Cluster expansion of a lattice gas on the simple cubic lattice: how to share the energy among clusters

The infinite simple cubic lattice consists of the integer points (x, y, z), with metric R² = x² + y² + z². Each site has an occupation n = 0 or 1, and H = Σ V nᵢnⱼ + Σ W nᵢnⱼnₖ − Σ μ nᵢ, counting each pair once, with couplings labelled by symmetry class. W acts on every image of the right triangle (0,0,0), (1,0,0), (0,1,0) (12 per site).

class | R² | example | pairs per site
1 | 1 | (0,0,0) to (1,0,0) | 3

Bound the ground-state energy per site, E₀, for (V₁, W, μ) = (5, 1, 27), (−5, 1, 3) and (−10, 2, 29).

With spatial averages θ = ⟨n⟩, P = ⟨nᵢnⱼ⟩ and T = ⟨nᵢnⱼnₖ⟩, the energy per site is E = 3V₁P₁ + 12WT − μθ. If a cluster's energy ε averages to E over its symmetry images, then E₀ ≥ min ε. Equal shares divide each coefficient by the number of such terms in the cluster. Optimized shares, from a linear program, move weight between terms that are congruent under the lattice's symmetries. Consistent marginals also allow differences of congruent products that are not in H, which average to zero too. Every bound is checked exactly on all states. The clusters need not be nested, and a site's letter also stands for its value.

sites | cluster | terms in θ, P₁, T | states up to symmetry
8 | a (0,0,0), b (1,0,0), c (0,1,0), d (1,1,0), e (0,0,1), f (1,0,1), g (0,1,1), k (1,1,1) | 8, 12, 24 | 22
10 | a (0,0,−1), b (1,0,−1), c (0,−1,0), d (1,−1,0), e (0,0,0), f (1,0,0), g (0,1,0), k (1,1,0), l (0,0,1), m (1,0,1) | 10, 13, 24 | 123
12 | a (0,0,0), b (1,0,0), c (2,0,0), d (0,1,0), e (1,1,0), f (2,1,0), g (0,0,1), k (1,0,1), l (2,0,1), m (0,1,1), o (1,1,1), p (2,1,1) | 12, 20, 44 | 378
13 | a (−1,0,−1), b (0,0,−1), c (0,1,−1), d (−1,−1,0), e (0,−1,0), f (−1,0,0), g (0,0,0), k (1,0,0), l (0,1,0), m (1,1,0), o (0,−1,1), p (0,0,1), r (1,0,1) | 13, 18, 36 | 828

The 8-site cluster can be checked by hand. The table below lists its states up to symmetry, with their sums of the terms in θ, P₁, T, and their energies.
For (5, 1, 27), equal shares for (θ, P₁, T) are (−27/8, 5/4, 1/2), which gives ε₁ ≥ −27/2.
For (−5, 1, 3), equal shares are (−3/8, −5/4, 1/2), which gives ε₂ ≥ −27/4.
For (−10, 2, 29), equal shares are (−29/8, −5/2, 1), which gives ε₃ ≥ −35.

abcdefgk | sums of its terms | 8ε₁ | 8ε₂ | 8ε₃
00000000 | 0, 0, 0 | 0 | 0 | 0
00000001 | 1, 0, 0 | −27 | −3 | −29
00000011 | 2, 1, 0 | −44 | −16 | −78
00000110 | 2, 0, 0 | −54 | −6 | −58
00000111 | 3, 2, 1 | −57 | −25 | −119
00001111 | 4, 4, 4 | −52 | −36 | −164
00010110 | 3, 0, 0 | −81 | −9 | −87
00010111 | 4, 3, 3 | −66 | −30 | −152
00011000 | 2, 0, 0 | −54 | −6 | −58
00011001 | 3, 1, 0 | −71 | −19 | −107
00011011 | 4, 3, 2 | −70 | −34 | −160
00011110 | 4, 2, 1 | −84 | −28 | −148
00011111 | 5, 5, 6 | −61 | −41 | −197
00111100 | 4, 2, 0 | −88 | −32 | −156
00111101 | 5, 4, 3 | −83 | −43 | −201
00111111 | 6, 7, 10 | −52 | −48 | −234
01101001 | 4, 0, 0 | −108 | −12 | −116
01101011 | 5, 3, 3 | −93 | −33 | −181
01101111 | 6, 6, 8 | −70 | −46 | −230
01111110 | 6, 6, 6 | −78 | −54 | −246
01111111 | 7, 9, 15 | −39 | −51 | −263
11111111 | 8, 12, 24 | 0 | −48 | −280

For (5, 1, 27), take particles only where x + y + z ≡ 0 mod 2 (2-site cell, rock-salt order). Its moments (θ, P₁, T) are (1/2, 0, 0), so E₀ ≤ −27/2. The table gives a lowest state of each cluster under equal shares, and its lower bounds. Gaps, in brackets, are relative to the ordering energy (a uniformly random configuration’s energy minus this one’s), −33/4 + 27/2 = 21/4. Consistent marginals gain nothing over optimized shares on these clusters. An entry “same” repeats the bound to its left.

sites | lowest state | equal | optimized
8 | 01101001 | −27/2 | same
10 | 1111001111 | −1104/65 (66%) | −27/2
12 | 010101101010 | −27/2 | same
13 | 1011001001101 | −189/13 (20%) | −27/2

So E₀ = −27/2. On 10 sites equal shares pick 1111001111, which, averaged over the cluster's symmetries, gives ⟨ae⟩ = 0 but ⟨ab⟩ = 1, although these are congruent.

For (−5, 1, 3), take vacancies only at (0,0,0), with periods (1,1,1), (1,−1,1), (−1,1,1) (4-site cell, space group Im-3m). Its moments are (3/4, 1/2, 1/4), so E₀ ≤ −27/4. Gaps, in brackets, are relative to the ordering energy, −15/4 + 27/4 = 3. Consistent marginals gain nothing over optimized shares on these clusters.

sites | lowest state | equal | optimized
8 | 01111110 | −27/4 | same
10 | 1111011111 | −1031/130 (39%) | −27/4
12 | 101111111101 | −157/22 (13%) | −27/4
13 | 1111110111111 | −114/13 (67%) | −27/4

So E₀ = −27/4. On 10 sites equal shares pick 1111011111, which gives ⟨aef⟩ = 0 but ⟨abe⟩ = 1/2.

For (−10, 2, 29), take the full lattice. Its moments are (1, 1, 1), so E₀ ≤ −35. Gaps, in brackets, are relative to the ordering energy, −19 + 35 = 16. Consistent marginals gain nothing over optimized shares on these clusters.

sites | lowest state | equal | optimized
8 | 11111111 | −35 | same
10 | 1111011111 | −4753/130 (9.8%) | −35
12 | 111111111111 | −35 | same
13 | 1111110111111 | −504/13 (24%) | −35

So E₀ = −35.

The linear programs for the two largest clusters took 0.2 s on 12 sites and 0.4 s on 13 sites.